Enclosing the natural occupation numbers of the pentadienyl cation

The pentadienyl cation, C₅H₇⁺, is the planar all-trans zigzag CH₂–CH–CH–CH–CH₂, numbered 1 to 5 in that order. Its chain bonds lie in the yz plane at ±30° to +y, with the even atoms towards +z, and all its angles are 120°. Its bonds, and their symmetric copies, are C1–C2 = 1.37, C2–C3 = 1.42 and C–H = 1.09 Å. Ĥ is the Coulomb Hamiltonian of 4 π electrons (32 more are frozen) in 5 orbitals: π₁² π₂² of Hartree–Fock (RHF) in cc-pVDZ, and the 3 virtual π combinations closest to the STO-3G space. Its rounded integrals define a finite-basis problem, not the continuum one. Energies are in mEh, with totals counted from E(RHF) = −193.129 Eh. The Fock levels are π₁ −658 (28% on C3), π₂ −553 (28% each on C2 and C4), π₃ −128 (42% on C3), π₄ 69 (28% each on C1 and C5) and π₅ 182 (30% on C3). Percentages are uncertified weights of orbitals on atoms and, below, of vectors in excitations i → a of the RHF determinant (only the largest are listed).

ψ is the lowest of 28 ¹A₁ states (in C₂v), and n₁ ≥ … ≥ n₅ are the eigenvalues of its spin-summed one-electron density matrix. Given sharp floors L under its energy and β under the next level, bound them from the energies E and occupations of trial states φ: the normalized Møller–Plesset wavefunctions through a given order. Bounds are rounded outwards. Widths are taken from the printed bounds; other table entries, intermediate steps and diagnostics use unrounded values.

As an exception, sums of occupations come from their rounded bounds. The margin (±) from Weyl's inequality is rounded up.

The second ¹A₁ level (49% π₁ → π₃), rounded down, is β = 220. A verified Cholesky factorization of Ĥ − β plus a rank-one term proves that only ψ lies below it (this step needs the whole matrix, and is not timed below). A converged Temple bound gives L ≈ −45.156. By Eckart, the angle between φ and ψ has sin²θ ≤ (E − L)/(β − L). Half of any orbital's occupation is a probability, sin²α, and no measurement separates two states by more than their angle, so α moves by at most θ. By min–max this holds for each n_k.

Order 2 lies 1.4719 above L, so θ ≤ arcsin √(1.4719/265.156) ≈ 0.07458. Its n₃ = 0.0418 has α = 0.1450, so ψ's lies between 2 sin²(0.1450 − θ) and 2 sin²(0.1450 + θ), in [0.009, 0.095]. Its n₂ = 1.9504 has α = 1.4127, so ψ's lies between 2 sin²(1.4127 − θ) and 2 sin²(1.4127 + θ), in [1.893, 1.987]. Weyl's inequality with the trace distance gives only n₃ = 0.0418 ± 0.150, which does not even prove it positive. The last column divides by the uncertified true n₃ = 0.0611.
φ | dimension | ms to find φ | E − L | θ ≤ | true θ (uncertified) | n₂ of φ | of ψ | n₃ of φ | of ψ | width/n₃
RHF | 1 | <0.1 | 45.2 | 0.426 | 0.25 | 2 | [1.659, 2] | 0 | [0, 0.341] | 5.6
order 1 | 16 | 0.2 | 7.21 | 0.166 | 0.11 | 1.9723 | [1.843, 2] | 0.0238 | [0, 0.148] | 2.4
order 2 | 28 | 0.3 | 1.47 | 0.0746 | 0.052 | 1.9504 | [1.893, 1.987] | 0.0418 | [0.009, 0.095] | 1.4
order 3 | 28 | 0.4 | 0.321 | 0.0349 | 0.025 | 1.9393 | [1.913, 1.961] | 0.0513 | [0.031, 0.076] | 0.74
order 4 | 28 | 0.4 | 0.0760 | 0.0170 | 0.012 | 1.9340 | [1.921, 1.946] | 0.0562 | [0.045, 0.068] | 0.38
order 6 | 28 | 0.6 | 0.00569 | 0.00464 | 0.0035 | 1.9305 | [1.9270, 1.9339] | 0.0598 | [0.0567, 0.0631] | 0.10
order 8 | 28 | 0.7 | 0.000536 | 0.00143 | 0.0011 | 1.9297 | [1.9286, 1.9308] | 0.0608 | [0.0597, 0.0618] | 0.034

With order 8's θ ≤ 0.00143:
occupation | φ's natural orbital | in φ | α | in ψ
n₁ | 100% π₁ | 1.9522 | 1.4156 | [1.9513, 1.9531]
n₂ | 100% π₂ | 1.9297 | 1.3823 | [1.9286, 1.9308]
n₃ | 86% π₃ | 0.0608 | 0.1752 | [0.0597, 0.0618]
n₄ | 100% π₄ | 0.0423 | 0.1459 | [0.0414, 0.0431]
n₅ | 86% π₅ | 0.0150 | 0.0868 | [0.01454, 0.01553]

The weak occupations, from n₃ on, add up to [0.1156, 0.1205], while 4 less the others gives [0.1161, 0.1201]. Between 0.02 and 1.98, a common rule for choosing active orbitals, lie n₁ to n₄, and provably no others. Lowering L by 0.1 would widen n₃ to [0.048, 0.075], by 1 to [0.025, 0.110] and by 10 to [0, 0.258].

Varying C1–C2, with new orbitals, order 8 gives:
C1–C2 | E − L | β − L | θ ≤ | n₂ of φ | of ψ | n₃ of φ | of ψ
1.20 Å | 0.000118 | 322 | 0.000606 | 1.9526 (π₂) | [1.95225, 1.95299] | 0.0450 (π₃) | [0.04468, 0.04541]
1.37 Å | 0.000536 | 265 | 0.00143 | 1.9297 (π₂) | [1.9286, 1.9308] | 0.0608 (π₃) | [0.0597, 0.0618]
1.50 Å | 0.00129 | 225 | 0.00240 | 1.9111 (π₂) | [1.9091, 1.9132] | 0.0706 (π₃) | [0.0688, 0.0724]
1.60 Å | 0.00193 | 202 | 0.00309 | 1.8984 (π₂) | [1.8956, 1.9011] | 0.0749 (π₃) | [0.0725, 0.0773]

So n₃ rises at each step from 1.20 Å to 1.60 Å.